Building the Kantorovich potential of three electrons on 12 sites of a square lattice

A finite lattice model has three electrons, at most one per site. The sites are A (0,0), B (1,0), C (2,0), D (3,0), E (4,0), F (0,1), G (1,1), H (2,1), J (3,1), K (4,1), L (5,1), M (0,2):

  A B C D E
  F G H J K L
  M

The Coulomb pair energy 60/r is rounded to w = 60, 42, 30, 27, 21, 20, 19, 17, 15, 15, 13, 12, 12 at squared distances r² = 1, 2, 4, 5, 8, 9, 10, 13, 16, 17, 20, 25, 26. The mean occupations are ρ = A 0.2, B 0.25, C 0.35, D 0.35, E 0.1, F 0.3, G 0.2, H 0.2, J 0.1, K 0.4, L 0.45, M 0.1. A plan is a mixture of configurations (lists of occupied sites) with these means, and V is the least mean repulsion of any plan. No quantum state with these occupations has less.

The pair energies are
   B  C  D  E  F  G  H  J  K  L  M
A 60 30 20 15 60 42 27 19 15 12 30
B    60 30 20 42 60 42 27 19 15 27
C       60 30 27 42 60 42 27 19 21
D          60 19 27 42 60 42 27 17
E             15 19 27 42 60 42 13
F                60 30 20 15 12 60
G                   60 30 20 15 42
H                      60 30 20 27
J                         60 30 19
K                            60 15
L                               12

Given any potential u on the sites, call a configuration's repulsion minus its sum of u its net energy. If c is the lowest of the 220 net energies, averaging gives V ≥ c + Σ u_i ρ_i. Start from u = 0. The lowest configuration is CLM, so V ≥ c = 19 + 21 + 12 = 52.

If every lowest configuration has at most k electrons in a set S, but ρ(S) > k, raising u on S by δ gains δ(ρ(S) − k), until a fuller configuration ties. Each step scans many sets for an S with a large gain. It lists the configurations that are lowest, then one that ties with them soonest and its present net energy.
1. S = ABCDEFGHJK has ρ = 2.45 but gets 1 from CLM. AEM has 2 there, at 58, so δ = 6. Now u = (6, 6, 6, 6, 6, 6, 6, 6, 6, 6, 0, 0), c = 46, V ≥ 60.7.
2. S = BCDGHJ has ρ = 1.45 but gets at most 1 from AEM, CFL, CLM, DFL. DGL has 2 there, at 69 − 6 − 6 = 57, so δ = 11. Now u = (6, 17, 17, 17, 6, 6, 17, 17, 17, 6, 0, 0), c = 35, V ≥ 65.65.
3. S = CDEHJK has ρ = 1.5 but gets 1 from CFL, CLM, DFL, DGL. AEH has 2 there, at 69 − 6 − 6 − 17 = 40, so δ = 5. Now u = (6, 17, 22, 22, 11, 6, 17, 22, 22, 11, 0, 0), c = 30, V ≥ 68.15.
4. S = BDHJK has ρ = 1.3 but gets at most 1 from AEH, CFK, CFL, CKM, CLM, DFL, DGL. AHK has 2 there, at 72 − 6 − 22 − 11 = 33, so δ = 3. Now u = (6, 20, 22, 25, 11, 6, 17, 25, 25, 14, 0, 0), c = 27, V ≥ 69.05.
5. S = ABCFGHLM has ρ = 2.05 but gets 2 from AEH, AHK, BDL, BJL, BKM, CFK, CKM, DFL, DGL. AHL has 3 there, at 59 − 6 − 25 = 28, so δ = 1. Now u = (7, 21, 23, 25, 11, 7, 18, 26, 25, 14, 1, 1), c = 25, V ≥ 69.1.
6. S = ABCDFGHJM has ρ = 2.05 but gets 2 from AEH, AHK, AHL, BDL, BJL, BKM, CFK, CKM, DFL, DGL. BJM has 3 there, at 73 − 21 − 25 − 1 = 26, so δ = 1. Now u = (8, 22, 24, 26, 11, 8, 19, 27, 26, 14, 1, 2), c = 23, V ≥ 69.15.

The lowest configurations can now be mixed into ρ, and such a plan attains the bound:
probability | configuration | repulsion | sum of u
0.3 | CFK | 27 + 27 + 15 = 69 | 46
0.2 | DGL | 27 + 27 + 15 = 69 | 46
0.15 | BDL | 30 + 15 + 27 = 72 | 49
0.1 | AEH | 15 + 27 + 27 = 69 | 46
0.05 | AHK | 27 + 15 + 30 = 72 | 49
0.05 | AHL | 27 + 12 + 20 = 59 | 36
0.05 | BJL | 27 + 15 + 30 = 72 | 49
0.05 | BJM | 27 + 27 + 19 = 73 | 50
0.05 | CKM | 27 + 21 + 15 = 63 | 40
Hence V = 0.3·69 + 0.2·69 + 0.15·72 + 0.1·69 + 0.05·72 + 0.05·59 + 0.05·72 + 0.05·73 + 0.05·63 = 69.15, which is 63.98 below the mean field, Σ_{i<j} w_ij ρ_i ρ_j ≈ 133.13. Relative to that 63.98, the gap was 27% initially, 13% after step 1, 1.6% after step 3 and 0.078% after step 5.

Other starting points would have given:
trial potential | u, rounded | lowest | V ≥ | gap
the Hartree potential Σ_{j≠i} w_ij ρ_j | 82, 98, 99, 95, 102, 78, 101, 105, 114, 87, 65, 72 | EGJ | 40.25 | 45%
the Fermi–Amaldi potential, 2/3 of Σ_{j≠i} w_ij ρ_j | 55, 66, 66, 63, 68, 52, 68, 70, 76, 58, 44, 48 | AEH | 54.05 | 24%
the potential of ρ less the one unit of charge nearest the site (its own first) | 39, 53, 60, 57, 50, 39, 54, 60, 60, 51, 36, 35 | CKM | 64.6 | 7.1%